A Delsarte–Yudin test of the matrices of PGL(2, 11) as a ground state of 1/r² on S¹²⁰

N = 1320 classical particles lie on the unit sphere in ℝ¹²¹, and r is the chord between two. The energy E sums 1/r² over all 870540 pairs, and E₀ is its minimum. The candidate is the Möbius maps of the projective line over GF(11), as orthogonal 11×11 matrices on the vectors of zero sum, scaled to unit Frobenius norm.

Bounds are rounded outwards (lower ones down, upper ones up). Unlike other decimals, differences from a bound (also as percentages) use its printed value.

If g⁻¹g′ fixes j points, the inner product of g and g′ is (j − 1)/11. Besides the identity, the group has 605 elements with j = 0, 120 elements with j = 1, 594 elements with j = 2.

With t = x·y = 1 − r²/2, a pair has f(t) = 1/(2 − 2t). The zonal polynomials of S¹²⁰ are P₁ = t, P₂ = (121t² − 1)/120, P₃ = (41t³ − t)/40, P₄ = (5125t⁴ − 246t² + 1)/4880, P₅ = (3175t⁵ − 250t³ + 3t)/2928, … Decimals are calculated from unrounded values, and then rounded.
t | partners n | f | P₂ | P₃ | P₄ | P₅
−1/11 | 605 | 11/24 | 0 | 2/1331 | −125/893101 | −351/9824111
0 | 120 | 1/2 | −1/120 | 0 | 1/4880 | 0
1/11 | 594 | 11/20 | 0 | −2/1331 | −125/893101 | 351/9824111
So E/N = ½ Σ n f = 79679/240. The candidate's structure factors S_k = 1 + Σ n P_k are S₁ = 0, S₂ = 0, S₃ = 123/121, S₄ = 139125/162382, S₅ = 892750/893101, so it's a 2-design. Any configuration's S_k are sums of squares, and for h = Σ c_k P_k,
2E/N = 1320c₀ − h(1) + Σ n (f − h) + Σ_(k≥1) c_k S_k.
A bound needs h ≤ f and c₁, c₂, … ≥ 0.

Interpolating f at its own −1/11, −1/11, 0, 0, 1/11, 1/11 gives Newton coefficients 11/24, 121/288, 121/288, 121/288, 1331/2880, 14641/28800, and h = 2977/5904 + (210203/410000) P₁ + (15601/30000) P₂ + 0.5268237 P₃ + 0.4840656 P₄ + 0.4688194 P₅. It proves E₀/N ≥ 331.286, and misses the candidate by (c₃S₃ + c₄S₄ + c₅S₅)/2 ≈ 0.71.

In an ideal 3-design, the 1319 partners would have Σt = −1, Σt² = 109/11, Σt³ = −1. Gauss quadrature puts them at the roots of 6589t² + 660t − 49, that is at −0.1498, 0.0496, with weights 333.3, 985.7. Let h touch f nearby. The divided differences of f at −2/13, −2/13, 1/15, 1/15 are
order 0: 13/30, 13/30, 15/28, 15/28
order 1: 169/450, 13/28, 225/392
order 2: 169/420, 195/392
order 3: 169/392
Newton's products expand as
t + 2/13 = 2/13 + P₁
(t + 2/13)² = 653/20449 + (4/13) P₁ + (120/121) P₂
(t + 2/13)²(t − 1/15) = 127/306735 + (2863/103935) P₁ + (376/1573) P₂ + (40/41) P₃
So h = 0.5041389 + (264107/516600) P₁ + (2977/5929) P₂ + (845/2009) P₃. The slack f − h = (169/392)(t + 2/13)²(t − 1/15)²/(1 − t) is nonnegative on [−1, 1). Hence E₀/N ≥ (1320c₀ − h(1))/2 ≈ (1320 × 0.5041389 − 407/210)/2, and
331.762 ≤ E₀/N ≤ 331.996.

These bounds differ by 0.234, which is 43% of the 0.549 saved over random positions. Of the slack, 5.0% comes from t = −1/11, 1.2% from t = 0, 2.1% from t = 1/11 and 91.7% from S₃.

Lower degrees give 329.5 (degree 1, contacts at −0.001) and 330.7 (degree 2, contacts at −1, 0.007).